A characteristic polynomial for the spin-1/2 XXZ model on two tetrahedra that share a corner

The bonds ⟨ij⟩ are 1–2, 1–3, 1–4, 2–3, 2–4, 3–4, 4–5, 4–6, 4–7, 5–6, 5–7, 6–7. H = Σ J [Δ SᵢᶻSⱼᶻ − SᵢˣSⱼˣ − SᵢʸSⱼʸ], in the sector whose total Sᶻ is N below its maximum. Enclose the lowest eigenvalue E₀ for
  (a) N = 3; J = 4; Δ = 1/2
  (b) N = 3; J = 4; Δ = 3
  (c) N = 3; J = 4; Δ = −2
  (d) N = 3; J = 4 on 1–2, 1–3, 2–3, 5–6, 5–7, 6–7 and 8 elsewhere; Δ = 1

Bounds are rounded outwards (lower ones down, upper ones up). Percentages come from the rounded numbers as printed.

(a) No off-diagonal element is positive, so by Perron–Frobenius some ground state is nonnegative and has every symmetry. Up to the site permutations (1 5 2 6 3 7) and (1 2), the amplitudes (with their weights) are ψ₁ on ↓↓↓↑↑↑↑ (2), ψ₂ on ↓↓↑↓↑↑↑ (6), ψ₃ on ↓↓↑↑↓↑↑ (18), ψ₄ on ↓↑↑↓↓↑↑ (9). The weight w counts the configurations that share an amplitude. H is symmetric for the squared norm Σ wψ², and ⟨H⟩ = Σ wψ(Hψ)/Σ wψ². On the amplitudes, H acts as
  (Hψ)₁ = 3ψ₁ − 6ψ₂
  (Hψ)₂ = −2ψ₁ − 4ψ₂ − 6ψ₃
  (Hψ)₃ = −2ψ₂ − 9ψ₃ − 4ψ₄
  (Hψ)₄ = −8ψ₃ − 10ψ₄
The sums of the principal minors, size by size, are 3 − 4 − 9 − 10 = −20; −24 − 27 − 30 + 24 + 40 + 58 = 41; 180 + 240 + 174 − 112 = 482; −1032. So q(x) = det(x − H) = x⁴ + 20x³ + 41x² − 482x − 1032.

Expand about a whole number just below the spectrum: q(−16 + u) = u⁴ − 44u³ + 617u² − 2818u + 792. The roots u are real because H is Hermitian, and positive because the signs alternate. With cₖ the coefficient of uᵏ, Σ 1/u = −c₁/c₀ and Σ 1/u² = (c₁² − 2c₀c₂)/c₀², and each sum exceeds the term of the lowest root. Σ 1/u = 1409/396 gives E₀ ≥ −15.7190 (Newton's step), and Σ 1/u² = (2818² − 2·792·617)/792² gives E₀ ≥ −16 + 792/√6963796 ≥ −15.6999. The quotient of the sums is a weighted mean of the roots, so E₀ ≤ −16 + 2818·792/6963796 ≤ −15.6795. The trial state ψ = (1, 3, 5, 7) has Hψ = (−15, −44, −79, −110) and ⟨H⟩ = (−30 − 792 − 7110 − 6930)/(2 + 54 + 450 + 441) ≤ −15.6937.

Hence −15.6999 ≤ E₀ ≤ −15.6937, a gap of 0.045% of the trial energy's depth below the best unsymmetrized configuration (at −2). Numerically (uncertified) E₀ ≈ −15.69961, so the upper bound has 95% of the slack.

(b) Now
  (Hψ)₁ = 18ψ₁ − 6ψ₂
  (Hψ)₂ = −2ψ₁ − 4ψ₂ − 6ψ₃
  (Hψ)₃ = −2ψ₂ − 14ψ₃ − 4ψ₄
  (Hψ)₄ = −8ψ₃ − 20ψ₄
The minors add to 18 − 4 − 14 − 20 = −20; −84 − 252 − 360 + 44 + 80 + 248 = −324; 960 + 1680 + 4464 − 752 = 6352; −16512. So q(x) = x⁴ + 20x³ − 324x² − 6352x − 16512.

Now q(−24 + u) = u⁴ − 76u³ + 1692u² − 11536u + 4608. Σ 1/u = 721/288 gives E₀ ≥ −23.6006, and Σ 1/u² = (11536² − 2·4608·1692)/4608² gives E₀ ≥ −24 + 4608/√117485824 ≥ −23.5749. Their quotient gives E₀ ≤ −24 + 11536·4608/117485824 ≤ −23.5475. The trial state ψ = (0, 1, 3, 7) has Hψ = (−6, −22, −72, −164) and ⟨H⟩ = (−132 − 3888 − 10332)/(6 + 162 + 441) = −4784/203 ≤ −23.5665.

Hence −23.5749 ≤ E₀ ≤ −23.5665, a gap of 0.073% of the trial energy's depth below the best unsymmetrized configuration (at −12). Numerically E₀ ≈ −23.57451, so the upper bound has 95% of the slack.

(c) Now
  (Hψ)₁ = −12ψ₁ − 6ψ₂
  (Hψ)₂ = −2ψ₁ − 4ψ₂ − 6ψ₃
  (Hψ)₃ = −2ψ₂ − 4ψ₃ − 4ψ₄
  (Hψ)₄ = −8ψ₃
The minors add to −12 − 4 − 4 = −20; 36 + 48 + 4 − 32 = 56; 384 + 128 = 512; −1152. So q(x) = x⁴ + 20x³ + 56x² − 512x − 1152.

Now q(−14 + u) = u⁴ − 36u³ + 392u² − 1296u + 528. Σ 1/u = 27/11 gives E₀ ≥ −13.5926, and Σ 1/u² = (1296² − 2·528·392)/528² gives E₀ ≥ −14 + 528/√1265664 ≥ −13.5307. Their quotient gives E₀ ≤ −14 + 1296·528/1265664 ≤ −13.4593. The trial state ψ = (12, 3, 1, 1) has Hψ = (−162, −42, −14, −8) and ⟨H⟩ = (−3888 − 756 − 252 − 72)/(288 + 54 + 18 + 9) = −552/41 ≤ −13.4634.

Hence −13.5307 ≤ E₀ ≤ −13.4634, a gap of 4.6% of the trial energy's depth below the best unsymmetrized configuration (at −12). Numerically E₀ ≈ −13.5281, so the upper bound has 96% of the slack.

(d) Now
  (Hψ)₁ = 6ψ₁ − 12ψ₂
  (Hψ)₂ = −4ψ₁ − 6ψ₂ − 12ψ₃
  (Hψ)₃ = −4ψ₂ − 10ψ₃ − 8ψ₄
  (Hψ)₄ = −16ψ₃ − 14ψ₄
The minors add to 6 − 6 − 10 − 14 = −24; −84 − 60 − 84 + 12 + 84 + 12 = −120; 552 + 1176 + 72 + 600 = 2400; 3024. So q(x) = x⁴ + 24x³ − 120x² − 2400x + 3024.

Now q(−25 + u) = u⁴ − 76u³ + 1830u² − 13900u + 3649. Σ 1/u = 13900/3649 gives E₀ ≥ −24.7375, and Σ 1/u² = (13900² − 2·3649·1830)/3649² gives E₀ ≥ −25 + 3649/√179854660 ≥ −24.7280. Their quotient gives E₀ ≤ −25 + 13900·3649/179854660 ≤ −24.7179. The trial state ψ = (1, 3, 4, 6) has Hψ = (−30, −70, −100, −148) and ⟨H⟩ = (−60 − 1260 − 7200 − 7992)/(2 + 54 + 288 + 324) = −4128/167 ≤ −24.7185.

Hence −24.7280 ≤ E₀ ≤ −24.7185, a gap of 0.051% of the trial energy's depth below the best unsymmetrized configuration (at −6). Numerically E₀ ≈ −24.72784, so the upper bound has 98% of the slack.